Covering a molecule with small reduced density matrices: 9 electrons in 7 orbitals of the radical B=C(O)C[O]

The radical C₂H₄BO₂ (SMILES B=C(O)C[O], with its heavy atoms numbered from the left). Bond lengths in Å: C2–C4 1.59; C4–H8 1.10. We keep 9 electrons in 7 localized ROHF/6-31G orbitals of the doublet, and freeze the other 28. Filled in the mean field: 1 = sp(O5), 2 = σ(C2–C4), 3 = σ(C4–H8), 4 = p(O5). Half filled: 5 = p′(O5). Empty: 6 = σ*(C2–C4), 7 = σ*(C4–H8).

H = Σ h_pq E_pq + ½ Σ (pq|rs)(E_pq E_rs − δ_qr E_ps), where E_pq = a_p†a_q + b_p†b_q, and a and b annihilate up and down electrons. Our bounds are for this finite model, defined by these rounded integrals, with h_pq = h_qp, (pq|rs) = (qp|rs) = (rs|pq) and all others zero. Repulsion integrals under 12 were replaced by their mean field. All energies are in millihartree.
h11 = −4896, h22 = −3716, h33 = −3560, h44 = −4514, h55 = −4344, h66 = −2808, h77 = −2703, h12 = −16, h13 = 16, h15 = −49, h17 = −16, h23 = −84, h24 = 18, h25 = −350, h26 = 273, h27 = −33, h34 = 64, h35 = 165, h36 = 54, h37 = −368, h45 = −1, h47 = −159, h56 = −196, h57 = −111, h67 = −20
(11|11) = 873, (11|22) = 300, (11|33) = 262, (11|44) = 731, (11|55) = 699, (11|66) = 281, (11|77) = 269, (22|22) = 618, (22|33) = 397, (22|44) = 326, (22|55) = 350, (22|66) = 586, (22|77) = 395, (33|33) = 682, (33|44) = 295, (33|55) = 291, (33|66) = 415, (33|77) = 632, (44|44) = 769, (44|55) = 662, (44|66) = 307, (44|77) = 301, (55|55) = 703, (55|66) = 329, (55|77) = 295, (66|66) = 601, (66|77) = 414, (77|77) = 634
(14|14) = 120, (15|15) = 114, (23|23) = 19, (25|25) = 40, (26|26) = 143, (27|27) = 15, (36|36) = 22, (37|37) = 156, (45|45) = 35, (56|56) = 18, (67|67) = 20
(11|12) = 12, (11|17) = 16, (11|23) = −12, (11|25) = 98, (11|26) = −16, (11|35) = −41, (11|37) = 38, (11|47) = 59, (11|56) = 57, (11|57) = 38, (22|12) = −12, (22|15) = 24, (22|23) = 23, (22|25) = −61, (22|36) = −27, (22|37) = 86, (22|56) = −21, (33|23) = 29, (33|25) = −14, (33|26) = −97, (33|27) = 17, (33|35) = 32, (33|47) = −27, (33|56) = 13, (33|57) = −15, (33|67) = −12, (44|23) = −12, (44|25) = 88, (44|26) = −27, (44|35) = −37, (44|37) = 45, (44|47) = 55, (44|56) = 48, (44|57) = 32, (44|67) = 12, (55|23) = −13, (55|25) = 89, (55|35) = −41, (55|37) = 44, (55|47) = 44, (55|56) = 48, (55|57) = 35, (66|12) = −12, (66|15) = 18, (66|23) = 19, (66|25) = −60, (66|36) = −21, (66|37) = 97, (66|56) = −24, (77|23) = 22, (77|25) = −12, (77|26) = −100, (77|35) = 29, (77|47) = −28, (77|56) = 15, (77|57) = −16
(12|15) = 22, (14|17) = 17, (15|16) = 16, (23|27) = 15, (23|36) = −18, (23|67) = −16, (25|26) = −17, (25|56) = 20, (26|37) = −43, (26|56) = −36, (27|36) = −14, (27|67) = −16, (34|37) = −13, (36|67) = 18, (37|57) = 17

We want to raise a lower bound on the energy E of the lowest doublet by treating small clusters of orbitals exactly. Which clusters should they be, and how much does it matter that they agree where they overlap? The variational 2-RDM (two-electron reduced density matrix) lower bound, or bootstrap, is a semidefinite program. Its unknowns are the one- and two-body moments (expectation values), and it minimizes ⟨H⟩ under conditions that the true state meets. The moments that it finds, the minimizer, need not be those of any state. They can be taken real, and averaged over spin rotations. For an open shell, averaging over rotations makes the program smaller but the bound weaker. We start with the sum rules ⟨N⟩ = 9, ⟨E_pq N⟩ = 9⟨E_pq⟩ and ⟨S²⟩ = ¾, and with ⟨O†O⟩ ≥ 0 for every O that removes two electrons (the P condition), adds two (Q) or moves one (G). At each step we try several further conditions, and keep the cheapest that gains at least three quarters as much as the best.

For orbital 1, say, n1 = E11, m1 = 2 − n1, q1 = n1 − 1, S1 is its spin, and z1, s1 and d1 project on zero, single and double occupation. A configuration lists the number of electrons in each orbital. The upper bound comes from a trial state, here the lowest doublet eigenvector, at −22024.808. Its main configurations, with their weights rounded down, are 2222100 97.9%, 2202102 0.78%, 2022120 0.72%, 2112111 0.13%, 2122110 0.12%, 2221200 0.09%. Numbers are computed in floating point unless they are called proved. Proved bounds are rounded outwards. Unproved energies and gains can be off by 1 in their last digit, as we round them so that they add up. Working uses the printed numbers, an expectation value given without working uses the unrounded moments, and a 0 may be a small number rounded.

Step 1. P, Q and G give −22027.703, which leaves a gap of 2.895. We show a few of the moments, rounded, in units of 10⁻⁴. We mostly pick ones that differ a lot from the trial state's, or that a test below depends on.
moment | meaning | trial state | minimizer
d7 | σ*(C4–H8) doubly occupied | 82 | 93
q5 | excess electrons in p′(O5) | 2 | 78
s5 | p′(O5) singly occupied | 9977 | 9900
m2n6 | holes in σ(C2–C4) times electrons in σ*(C2–C4) | 340 | 400
m2q5 | holes in σ(C2–C4) times excess electrons in p′(O5) | −4 | 53
S5·S7 | spin correlation of p′(O5) and σ*(C4–H8) | 0 | 21
E62E73 | electrons from σ(C2–C4) to σ*(C2–C4) and from σ(C4–H8) to σ*(C4–H8) | 610 | 757
Against the trial state, the minimizer changes the terms of H that move no electrons by +5.07. Among the others, it saves most on moving two electrons from σ(C2–C4) and σ(C4–H8) to σ*(C2–C4) and σ*(C4–H8) (−1.44), then an electron from σ(C2–C4) to σ*(C2–C4) (−1.34), then a pair from σ(C4–H8) to σ*(C4–H8) (−1.14).

Erdahl's T1 condition is ⟨O†O + OO†⟩ ≥ 0 for any sum O of products of three annihilators. The three-body terms cancel. T2 is like T1, but for products of a creator followed by two annihilators. The negative eigenvalues of the whole T1 matrix, over spin orbitals, add up to −614 in those units, with most weight on products of the orbitals 256 (21%), 357 (13%), 236 (7%) and 246 (6%). Those of T2 add up to −2826, led by 6†56 (5%), 6†26 (4%), 2†25 (4%) and 2†26 (4%).

To find the numbered tests, we scan thousands of simple inequalities at the minimizer, and pick a few that it breaks, favouring short ones with a large estimated gain.

(1) The spin of p′(O5) can couple to σ*(C4–H8) only while that holds one electron, and S5·S7 is −¾ in a singlet and ¼ in a triplet. So S5·S7 ≤ ¼ s7.
⟨¼ s7 − S5·S7⟩ = ¼(14) − 21 = −17.5, which is impossible. The trial state gives 3.6.

(2) An odd number of electrons in σ(C2–C4), p′(O5) and σ*(C2–C4) leaves a net spin. With Y = m2 − q5 − n6 and T = S2 + S5 + S6, Y + 2Tz is odd, so its square is at least 1, and averaging over rotations gives 3Y² + 4T² ≥ 3.
⟨Y²⟩ = ⟨1 + m2 + n6 + 2 z2 − s5 + 2 d6 − 2 m2q5 − 2 m2n6 + 2 q5n6⟩ = 10000 + 209 + 215 + 2(96) − 9900 + 2(103) − 2(53) − 2(400) + 2(34) = 84
⟨T²⟩ = ⟨¾ s2 + ¾ s5 + ¾ s6 + 2 S2·S5 + 2 S2·S6 + 2 S5·S6⟩ = ¾(17) + ¾(9900) + ¾(10) + 2(−19) + 2(−1) + 2(−30) ≈ 7345
⟨3Y² + 4T² − 3⟩ = 3(84) + 4(7345) − 30000 = −368, which is impossible. The trial state gives 69.

We can ask that a few orbitals have a positive reduced density matrix, with only the electron numbers and spins that the other orbitals can complete. Its higher moments are new unknowns, shared with any other condition on those orbitals.
A condition's cost is its number of Lagrange multipliers: one for an equation or inequality, and r(r + 1)/2 for each spin block with r rows, which makes 3724 for P, Q and G. Its least eigenvalue is that of its matrix at the current minimizer, in the moments' units, with a row for each distinct product of operators. Its gain is the rise in the bound when we add it and solve again. A density matrix has a row for each allowed state. Higher moments are chosen to make the least eigenvalue as large as possible, even where kept conditions share them.
We rank the small sets of orbitals by an estimate of their gain, and try the leading ones and a few others.
condition | cost | least eigenvalue | gain
density matrix of {5,7} | 15 | −10 | 0.035
density matrix of {2,3,5} | 104 | −2.2 | 0.073
density matrix of {2,5,6} | 104 | −1.8 | 0.704
density matrix of {3,5,7} | 104 | −2.6 | 0.185
density matrix of {5,6,7} | 104 | −3.5 | 0.153
We keep the density matrix of {2,5,6}, and the gap falls to 2.191.

T2′ extends T2 by letting each of its two squares add its own single annihilators, on any of the same orbitals, to O. Braces limit O to some orbitals. Doublet or quartet limits O to that spin. Three-positivity is ⟨O†O⟩ ≥ 0 for every O with terms of degree one and three, with the three-body moments as new unknowns.
How much of that density matrix was needed? Each of these follows from it, and is tried in its place.
condition | cost | least eigenvalue | gain | part of its gain
T1 on {2,5,6} | 37 | −15 | 0.353 | 50%
quartet T2 on {2,5,6} | 45 | −25 | 0.376 | 53%
density matrices of {2,5}, {2,6} and {5,6} | 45 | −4.0 | 0.049 | 7%
T2′ on {2,5,6} | 606 | −28 | 0.636 | 90%
T1 on {2,5,6} plus T2′ on {2,5,6} | 643 | – | 0.642 | 91%
three-positivity on {2,5,6} | 1094 | −27 | 0.701 | over 99%

Step 2. The unit is now 10⁻⁵.
moment | meaning | trial state | minimizer
m4 | holes in p(O5) | 95 | 638
q5 | excess electrons in p′(O5) | 23 | 558
z3 | σ(C4–H8) empty | 808 | 928
S2·S3 | spin correlation of σ(C2–C4) and σ(C4–H8) | −83 | −117
E73² | a pair from σ(C4–H8) to σ*(C4–H8) | −17772 | −18544

(3) An odd number of electrons in σ(C2–C4) leaves a net spin. With Y = m2 − 1 and T = S2 + 2 S3, Y + 2Tz is odd, so 3Y² + 4T² ≥ 3.
⟨Y²⟩ = ⟨1 − m2 + 2 z2⟩ = 100000 − 2036 + 2(838) = 99640
⟨T²⟩ = ⟨¾ s2 + 3 s3 + 4 S2·S3⟩ = ¾(359) + 3(123) + 4(−117) ≈ 170
⟨3Y² + 4T² − 3⟩ = 3(99640) + 4(170) − 300000 = −400, which is impossible. The trial state gives 727.

(4) W = S2·S3 − S3·S6 vanishes unless σ(C4–H8) has an unpaired electron. If only orbital 2 has one too, W ≥ −¾, and if only 6 has, W ≥ −¼. If both have, W is 0 in the quartet and ±½√3 in the doublets. So, rounding down, W ≥ −⅞ s3.
⟨⅞ s3 + S2·S3 − S3·S6⟩ = ⅞(123) + (−117) − 47 ≈ −56, which is impossible. The trial state gives 34.

An independent density matrix keeps its higher moments to itself, which matters only if it has two or more orbitals in common with another.
condition | cost | least eigenvalue | gain if independent | gain
density matrix of {2,3} | 15 | −5.3 | – | 0.011
density matrix of {1,2,4} | 104 | −0.01 | – | 0.000
density matrix of {2,3,6} | 104 | −4.8 | 0.153 | 0.280
density matrix of {3,5,7} | 104 | −30 | – | 0.172
density matrix of {4,5,7} | 104 | −32 | – | 0.110
density matrix of {5,6,7} | 104 | −35 | 0.098 | 0.104
We keep the density matrix of {2,3,6}, and the gap falls to 1.911.

Step 3. The unit is now 10⁻⁴.
moment | meaning | trial state | minimizer
d7 | σ*(C4–H8) doubly occupied | 82 | 93
q5 | excess electrons in p′(O5) | 2 | 70
s5 | p′(O5) singly occupied | 9977 | 9904
S2·S7 | spin correlation of σ(C2–C4) and σ*(C4–H8) | 3 | 7
E72E63 | electrons from σ(C2–C4) to σ*(C4–H8) and from σ(C4–H8) to σ*(C2–C4) | 52 | 264

The negative eigenvalues of T1 add up to −495, led by 357 (20%), 256 (16%), 237 (8%) and 236 (6%). Those of T2 add up to −2135, led by 7†37 (4%), 3†47 (4%), 3†35 (4%) and 5†37 (4%).

(5) The spin of σ(C2–C4) can couple to σ*(C4–H8) only while that holds one electron. So S2·S7 ≤ ¼ s7.
⟨¼ s7 − S2·S7⟩ = ¼(9) − 7 = −4.75, which is impossible. The trial state gives 0.2.

condition | cost | least eigenvalue | gain if independent | gain
density matrix of {2,7} | 15 | −2.6 | – | 0.030
density matrix of {2,3,5} | 104 | −2.3 | 0.125 | 0.139
density matrix of {2,5,7} | 104 | −2.5 | 0.102 | 0.127
density matrix of {3,5,7} | 104 | −2.6 | – | 0.158
density matrix of {3,6,7} | 104 | −0.39 | 0.178 | 0.206
density matrix of {4,5,7} | 104 | −2.8 | – | 0.118
density matrix of {5,6,7} | 104 | −3.1 | 0.083 | 0.087
We keep the density matrix of {3,6,7}, and the gap falls to 1.705.

Step 4. The unit is now 10⁻⁵.
moment | meaning | trial state | minimizer
d7 | σ*(C4–H8) doubly occupied | 824 | 931
m4 | holes in p(O5) | 95 | 880
q5 | excess electrons in p′(O5) | 23 | 803
S2·S7 | spin correlation of σ(C2–C4) and σ*(C4–H8) | 33 | 65
E72E63 | electrons from σ(C2–C4) to σ*(C4–H8) and from σ(C4–H8) to σ*(C2–C4) | 517 | 2526
Against the trial state, the minimizer changes the terms of H that move no electrons by +4.11. Among the others, it saves most on moving two electrons from σ(C2–C4) and σ(C4–H8) to σ*(C2–C4) and σ*(C4–H8) (−1.16), then a pair from σ(C4–H8) to σ*(C4–H8) (−0.74), then a pair from σ(C2–C4) to σ*(C2–C4) (−0.58).

(6) W = 3 S6·S7 − 5 S2·S7 vanishes unless σ*(C4–H8) has an unpaired electron. If only orbital 6 has one too, W ≥ −9/4, and if only 2 has, W ≥ −5/4. If both have, W is −½ in the quartet and −3 or 4 in the doublets. So W ≥ −3 s7.
⟨3 s7 + 3 S6·S7 − 5 S2·S7⟩ = 3(129) + 3(−68) − 5(65) = −142, which is impossible. The trial state gives 23.9.

condition | cost | least eigenvalue | gain if independent | gain
density matrix of {2,3,5} | 104 | −19 | 0.097 | 0.113
density matrix of {2,4,6} | 104 | −0.15 | 0.000 | 0.001
density matrix of {2,6,7} | 104 | −4.8 | 0.024 | 0.075
density matrix of {3,5,7} | 104 | −23 | 0.148 | 0.173
density matrix of {5,6,7} | 104 | −28 | 0.072 | 0.086
We keep the density matrix of {3,5,7}, and the gap falls to 1.532.

Step 5. The unit is now 10⁻⁴.
moment | meaning | trial state | minimizer
m4 | holes in p(O5) | 10 | 77
q5 | excess electrons in p′(O5) | 2 | 70
s5 | p′(O5) singly occupied | 9977 | 9907
E73² | a pair from σ(C4–H8) to σ*(C4–H8) | −1777 | −1814
E72E63 | electrons from σ(C2–C4) to σ*(C4–H8) and from σ(C4–H8) to σ*(C2–C4) | 52 | 250

The negative eigenvalues of T1 add up to −341, led by 357 (18%), 256 (16%), 367 (7%) and 237 (7%). Those of T2 add up to −1476, led by 2†37 (4%), 7†37 (4%), 5†26 (4%) and 7†26 (4%).

condition | cost | least eigenvalue | gain if independent | gain
density matrix of {1,3,7} | 104 | 0 | 0.000 | 0.000
density matrix of {2,3,5} | 104 | −1.9 | 0.106 | 0.206
density matrix of {2,4,7} | 104 | −0.56 | – | 0.044
density matrix of {2,6,7} | 104 | −0.50 | 0.034 | 0.084
density matrix of {5,6,7} | 104 | −1.2 | 0.017 | 0.044
The last addition has raised the gain of the density matrix of {2,3,5} from 0.113 to 0.206. We keep the density matrix of {2,3,5}, and the gap falls to 1.326.

These five additions cost 520. Leaving out each addition in turn would lose 0.954, 0.253, 0.288, 0.266 and 0.206. For comparison, P, Q and G would leave 1.001 with the density matrices of all triples at a cost of 3640, or 0.541 with all of T1 at a cost of 6958, or 0.038 with all of T2′ at a cost of 74781.

For the member of the multiplet with Sz = S, which S₊ annihilates, instead of the average over rotations, P, Q and G alone would cost 10675 and leave an energy gap of 1.320.

For the conditions that we kept, the Lagrange multipliers write H as a constant plus terms with nonnegative expectation values (a sum-of-squares certificate, too long to print). Rounding them and the trial state, checking in exact arithmetic and rounding the result outwards proves −22026.134 ≤ E ≤ −22024.807.
Evaluating the certificate in the trial state shows where the remaining gap is, rounded so as to add up: 0.087 in P, 0.161 in Q, 0.455 in G, 0.307 in the density matrix of {2,5,6}, 0.053 in the density matrix of {2,3,6}, 0.138 in the density matrix of {3,6,7}, 0.053 in the density matrix of {3,5,7} and 0.072 in the density matrix of {2,3,5}.